A particle in a convex hexagon

The vertices are A(7, 0), B(9, 5), C(3, 8), D(1, 6), E(0, 3) and F(2, 2). Bound the lowest eigenvalue λ of the continuum −∇² with hard walls.

Bounds are rounded outwards (lower ones down, upper ones up), and mean energies are rounded up. Gaps and errors come from the printed bounds.

Each side has a linear function d that vanishes on it, and a point's distance from it is d/|∇d|.

side | function | length | value at (4, 4) | length/distance
AB | d₁ = 2y + 35 − 5x | √29 | 23 | 29/23
BC | d₂ = 19 − x − 2y | 3√5 | 7 | 15/7
CD | d₃ = x + 5 − y | 2√2 | 5 | 4/5
DE | d₄ = 3x + 3 − y | √10 | 11 | 10/11
EF | d₅ = x + 2y − 6 | √5 | 6 | 5/6
FA | d₆ = 2x + 5y − 14 | √29 | 14 | 29/14

The area is S = 42.5, the perimeter P = 25.705, and the last column adds up to Q = 8.0176. As 7d₂ + d₃ + 3d₆ = 96, the inradius is R ≤ 96/(7√5 + √2 + 3√29) ≤ 2.890. With j = 2.4048255… the first zero of J₀, the classical inequalities for convex regions give:

name | inequality | bound
Hersch | λ ≥ (π/2R)² | 0.2954
Makai | λ ≥ (πP/4S)² | 0.2256
Faber–Krahn | λ ≥ πj²/S | 0.4274
Pólya–Szegő | λ ≤ j²Q/2S | 0.5455
Pólya | λ ≤ (πP/2S)² | 0.9027

Next, |∇ψ|² = (1/5)(∂xψ + 2∂yψ)² + (1/5)(2∂xψ − ∂yψ)². The longest chords in these directions are (13/5)×(1, 2) (between F and (23/5, 36/5)) and (7/2)×(2, −1) (between D and (8, 5/2)). On a chord t×v, the squared derivative along v costs at least π²/t², so λ ≥ π²(5/169 + 4/245) ≥ 0.4531.

Barta's bound is the infimum of −∇²φ/φ for a positive φ. With φ = d₁^0.9 d₂^0.9 d₃^0.4 d₄^0.6 d₆ that ratio is

2.61/d₁² + 0.45/d₂² + 0.48/d₃² + 2.4/d₄² − 1.62/(d₁d₂) + 5.04/(d₁d₃) + 18.36/(d₁d₄) − 0.72/(d₂d₃) + 1.08/(d₂d₄) + 21.6/(d₂d₆) − 1.92/(d₃d₄) + 2.4/(d₃d₆) − 1.2/(d₄d₆).

Exact Bernstein coefficients on 13 triangles show it to be at least 0.36. At (4.4, 4.2), where d = (21.4, 6.2, 5.2, 12, 6.8, 15.8), it is 0.3612. This bound is below Faber–Krahn's.

Crouzeix–Raviart elements prove λ₂ ≥ 0.979, so Temple's bound is mean − variance/(0.979 − mean). The trial states are d₁d₂d₃d₄d₅d₆ times a polynomial. The mean energy and variance below belong to the polynomial that is best for Temple, and Rayleigh's upper bound has its own.

degree | terms | mean | variance | Temple | Rayleigh | gap/Rayleigh | time
0 | 1 | 0.60847 | 0.17799 | 0.1281 | 0.60847 | 79% | 5 ms
1 | 3 | 0.5360 | 0.11654 | 0.2729 | 0.5175 | 47% | 5 ms
2 | 6 | 0.5715 | 0.1125 | 0.2954 | 0.4998 | 41% | 7 ms
4 | 15 | 0.5793 | 0.104122 | 0.3187 | 0.4852 | 34% | 10 ms
6 | 28 | 0.5748 | 0.09567 | 0.3381 | 0.4801 | 30% | 20 ms
8 | 45 | 0.5763 | 0.08634 | 0.3618 | 0.4780 | 24% | 30 ms

Lehmann–Goerisch with 681 quintic finite-element functions gives 0.4759328 ≤ λ ≤ 0.4759330. Measured from the latter, Temple's error at degree 8 is about 55 times Rayleigh's. At F, with 175.2°, ψ grows as r^1.03, but these polynomials as r².